Building a superpotential for a Coulomb potential with core polarization, one function at a time

In the continuum in three dimensions, H = −½∇² + V(r) in atomic units, with V(r) = −1/r − 3/(r² + 4)². Bound the lowest level E with ℓ = 0 and with ℓ = 1 by factorizing H. Errors are relative to the binding energy.

Bounds are rounded outwards (lower ones down, upper ones up). Errors come from the printed numbers, unless stated otherwise; those marked "under" are worst cases, rounded up.

For ℓ = 0 and any φ(r), let A = d/dr − 1/r + φ. On reduced radial functions H = ½A†A + L, where L = V + ½(φ′ + 2φ/r − φ²), so E ≥ inf L (Barta), as A†A ≥ 0. If the solution of Au = 0 has a finite norm and energy, it gives the upper bound ⟨L⟩. Maximizing inf L is a convex problem. Of 27 candidate terms, each step adds the one that does best and can be rounded and proved in interval arithmetic, with near ties going to the shorter formula. A few of the others, picked by rank, are compared with it, using unrounded and uncertified optima. The tables give each step's bounds, L at a few radii, and the time to round and prove the lower bound. Errors are measured from the middle of the node count's interval.

1. Alone, a constant leaves an error of 5.2%. Using 1/(5 + r) instead would make it 4.2 times as large, and using e^(−0.2r) instead would make it 4.7 times as large. With φ = 1.1, L = 0.1/r − 0.605 − 3/(4 + r²)² ≥ −0.626, tightest at r ≈ 1.0. Here u = r exp(−1.1r).
2. Adding r/(4 + r²) removes 77% of the error. That gain would be 88% as large with r e^(−0.5r), 82% with r e^(−0.04r²) and under 1% with 1/r. With φ = 1 + 0.35r/(4 + r²), L = −0.5 + 0.525/(4 + r²) − 0.35r/(4 + r²) − 3/(4 + r²)² − 0.41125r²/(4 + r²)² ≥ −0.6021, tightest at r ≈ 1.2. Here u = r (4 + r²)^(−0.175) exp(−r).
3. Adding r e^(−r) removes 85% of the error. That gain would be 86% as large with r/(1 + r²), 60% with e^(−0.5r) and 30% with 1/r. With φ = 1.008 + 0.45r/(4 + r²) − 0.0808r e^(−r), L = 0.008/r − 0.508032 + 0.675/(4 + r²) − 0.4536r/(4 + r²) − 0.1212e^(−r) + 0.1218464r e^(−r) − 3/(4 + r²)² − 0.55125r²/(4 + r²)² + 0.03636r²e^(−r)/(4 + r²) − 0.00326432r²e^(−2r) ≥ −0.5959, tightest at r ≈ 0.47 and 1.6.
4. Adding e^(−0.2r) removes 91% of the error. That gain would be 99.8% as large with 1/(5 + r). With φ = 1.064 + 0.3718r/(4 + r²) − 0.0513r e^(−r) − 0.06269e^(−0.2r), φ′ = −0.3718(2 + r)(r − 2)/(4 + r²)² + 0.0513(r − 1)e^(−r) + 0.012538e^(−0.2r) and L ≥ −0.594902, tightest at r ≈ 0.31, 1.2 and 2.8.
5. Adding r/√(1 + r²) removes 91% of the error. That gain would be 79% as large with r/(1 + r²). With φ = 1.093 + 0.39r/(4 + r²) − 0.03468r e^(−r) − 0.09299e^(−0.2r) − 0.019834r/√(1 + r²), φ′ = −0.39(2 + r)(r − 2)/(4 + r²)² + 0.03468(r − 1)e^(−r) + 0.018598e^(−0.2r) − 0.019834/(1 + r²)^(3/2) and L ≥ −0.594817, tightest at r ≈ 0.49, 1.3 and 2.7.

A validated node count gives −0.594808562 < E < −0.594808561.
step | lower | error | upper | error | L(0.2) | L(0.62) | L(1.2) | L(2.2) | L(4) | time
1 | −0.626 | 5.2% | −0.59413 | 0.11% | −0.289 | −0.600 | −0.623 | −0.598 | −0.588 | 7 ms
2 | −0.6021 | 1.2% | −0.594741 | 0.011% | −0.5722 | −0.5940 | −0.6021 | −0.5916 | −0.5677 | 20 ms
3 | −0.5959 | 0.18% | −0.5948027 | 0.00099% | −0.5876 | −0.5956 | −0.5955 | −0.5952 | −0.5853 | 60 ms
4 | −0.594902 | 0.016% | −0.594808533 | 4.8×10⁻⁶% | −0.594478 | −0.594754 | −0.594896 | −0.594848 | −0.594340 | 0.1 s
5 | −0.594817 | 0.0014% | −0.5948085602 | under 4×10⁻⁷% | −0.5947786 | −0.5948124 | −0.5948161 | −0.5948086 | −0.594707 | 0.2 s

Refitting without one term multiplies the final unrounded error by 380 (a constant), 210 (r/(4 + r²)), 69 (r e^(−r)), 31 (e^(−0.2r)) and 11 (r/√(1 + r²)). At step 4 the dual optimum (uncertified), the lowest-energy distribution that these terms can't rule out, puts probabilities 0.1424, 0.6323 and 0.2253 at r ≈ 0.325, 1.14 and 2.70. Its ⟨r⟩ ≈ 1.38 and ⟨V⟩ ≈ −1.17 compare with the true 1.38 and −1.17.

For ℓ = 1, L = V + ½(φ′ + 4φ/r − φ²).

1. Alone, 1/(20 + r) leaves an error of 5.6%. Using e^(−0.05r) instead would make it 1.3 times as large, and using a constant instead would make it 2.5 times as large. With φ = 13.2/(20 + r), L = −1/r + 26.4/(r(20 + r)) − 93.72/(20 + r)² − 3/(4 + r²)² ≥ −0.1459, tightest at r ≈ 3.3. Here u = r² (20 + r)^(−13.2).
2. Adding r/√(400 + r²) removes 82% of the error. That gain would be 97% as large with r/(400 + r²). With φ = 12.3/(20 + r) + 0.258r/√(400 + r²), L = −1/r + 0.645/√(400 + r²) + 24.6/(r(20 + r)) − 0.033282r²/(400 + r²) − 3.1734r/((20 + r)√(400 + r²)) − 81.795/(20 + r)² − 3/(4 + r²)² − 0.129r²/(400 + r²)^(3/2) ≥ −0.1395, tightest at r ≈ 2.0 and 5.2. Here u = r² (20 + r)^(−12.3) exp(−0.258√(400 + r²)).
3. Adding r/(4 + r²) removes 70% of the error. That gain would be 82% as large with r e^(−r²). With φ = 10.8/(20 + r) + 0.353r/√(400 + r²) + 0.207r/(4 + r²), φ′ = −10.8/(20 + r)² + 141.2/(400 + r²)^(3/2) − 0.207(2 + r)(r − 2)/(4 + r²)² and L ≥ −0.13853, tightest at r ≈ 1.9 and 4.4.

A validated node count gives −0.13810858 < E < −0.13810857.
step | lower | error | upper | error | L(1) | L(2.5) | L(4.2) | L(6.6) | L(10) | time
1 | −0.1459 | 5.6% | −0.13712 | 0.72% | −0.0754 | −0.1443 | −0.1448 | −0.1349 | −0.1164 | 20 ms
2 | −0.1395 | 1.0% | −0.138074 | 0.025% | −0.1095 | −0.1389 | −0.1392 | −0.1390 | −0.1354 | 50 ms
3 | −0.13853 | 0.31% | −0.1381054 | 0.0023% | −0.12875 | −0.13829 | −0.13852 | −0.13817 | −0.13793 | 90 ms

At step 3 the dual optimum (uncertified), the lowest-energy distribution that these terms can't rule out, puts probabilities 0.205, 0.730 and 0.065 at r ≈ 1.88, 4.37 and 16.1. Its ⟨r⟩ ≈ 4.62 and ⟨V⟩ ≈ −0.295 compare with the true 4.52 and −0.294.

These factorizations alone put the excitation energy between 0.45627 and 0.45672.